Extinction rate of a population with threshold infection and pair annihilation

Each site of an infinite chain is empty (0) or holds a particle (1). Strings of adjacent sites change as follows:
1 → 0 at rate 1
100 → 110, 001 → 011 and 101 → 111 at rate 0.5 each
11 → 00 at rate 2
Bound the gap α above the empty state: the supremum of the rates at which the mean particle number decays exponentially from every finite start.

Bounds are rounded outwards (lower ones down, upper ones up). The percentage width comes from the printed bounds.

Let [w] count the occurrences of a pattern w, with * for any site, and let a prime denote the expected rate of change. Empty sites can be eliminated, as in [10] = [1] − [11]. Then
[1]′ = −5[11] − 0.5[1*1] + 0.5[111]
[11]′ = [1] − 5[11] − 4[111]
[111]′ = [11] + 0.5[1*1] − 8.5[111] − 4[1111]

Lower bounds. These equations need not close. It is enough to find a combination F, at least a multiple of the particle number, with F′ ≤ −γF in every finite configuration; then α ≥ γ.
- F = [1] has F′ = −5[11] − 0.5[1*1] + 0.5[111]. On the configurations 1, 11, 101, 111, 1001, 1011, 1101, 1111, −F′/F is 0, 2.50, 0.25, 3.33, 0, 1.83, 1.83, 3.75. In general −F′ = 5[11] + 0.5[101] ≥ 0, which does not show decay.
- F = 12[1] − 7[11] = 5[1] + 7[01] has F′ = −7[1] − 25[11] − 6[1*1] + 34[111]. On the configurations 1, 11, 101, 111, 1001, 1011, 1101, 1111, −F′/F is 0.58, 2.29, 0.83, 1.95, 0.58, 1.79, 1.79, 1.74. In general −F′ − 0.58F = 0.04[1] + 1.06[11] + 28[011] + 6[101] ≥ 0, so α ≥ 0.58.
- F = 10[1] − 11[11] + 7[111] = 4.5[1] + 5.5[010] + 1.5[111] has F′ = −11[1] + 12[11] − 1.5[1*1] − 10.5[111] − 28[1111]. On the configurations 1, 11, 101, 111, 1001, 1011, 1101, 1111, −F′/F is 1.10, 1.11, 1.18, 1.40, 1.10, 1.18, 1.18, 2.86. In general −F′ − 1.1F = 0.1[11] + 1.5[101] + 4.3[111] + 28[1111] ≥ 0, so α ≥ 1.1.

Upper bounds. Ending the process once its particles span more than 3 sites only speeds the decay. The shapes 1, 11, 101, 111 then have the generator G = [[−2,1,0,0], [2,−5,0,1], [2,0,−3.5,0.5], [4,2,1,−8]]. The vector f = (37, 29, 40, 36) has −Gf = (45, 35, 48, 42) ≤ 1.22f, so α ≤ 1.22. Widths 2, 4, 6, 9, 12 with f optimized give 1.44, 1.162, 1.1396, 1.13705, 1.13698 (the last in 5 s).

An F with F′ ≥ −γF likewise gives α ≤ γ. Linear programs over the patterns up to each length, verified in integers, give:
length | α ≥ | α ≤ | seconds
1 | none | 5.00 | 0.2
2 | 0.594 | 2.51 | 0.2
3 | 1.122 | 1.34 | 0.2
4 | 1.1334 | 1.175 | 0.2
5 | 1.13688 | 1.151 | 0.4
6 | 1.13695 | 1.1412 | 0.6
8 | 1.13696 | 1.13736 | 12

So 1.13696 ≤ α ≤ 1.13698, a width of 0.0018% of the upper bound. Of the lengths tried, 2 is the first to prove exponential extinction.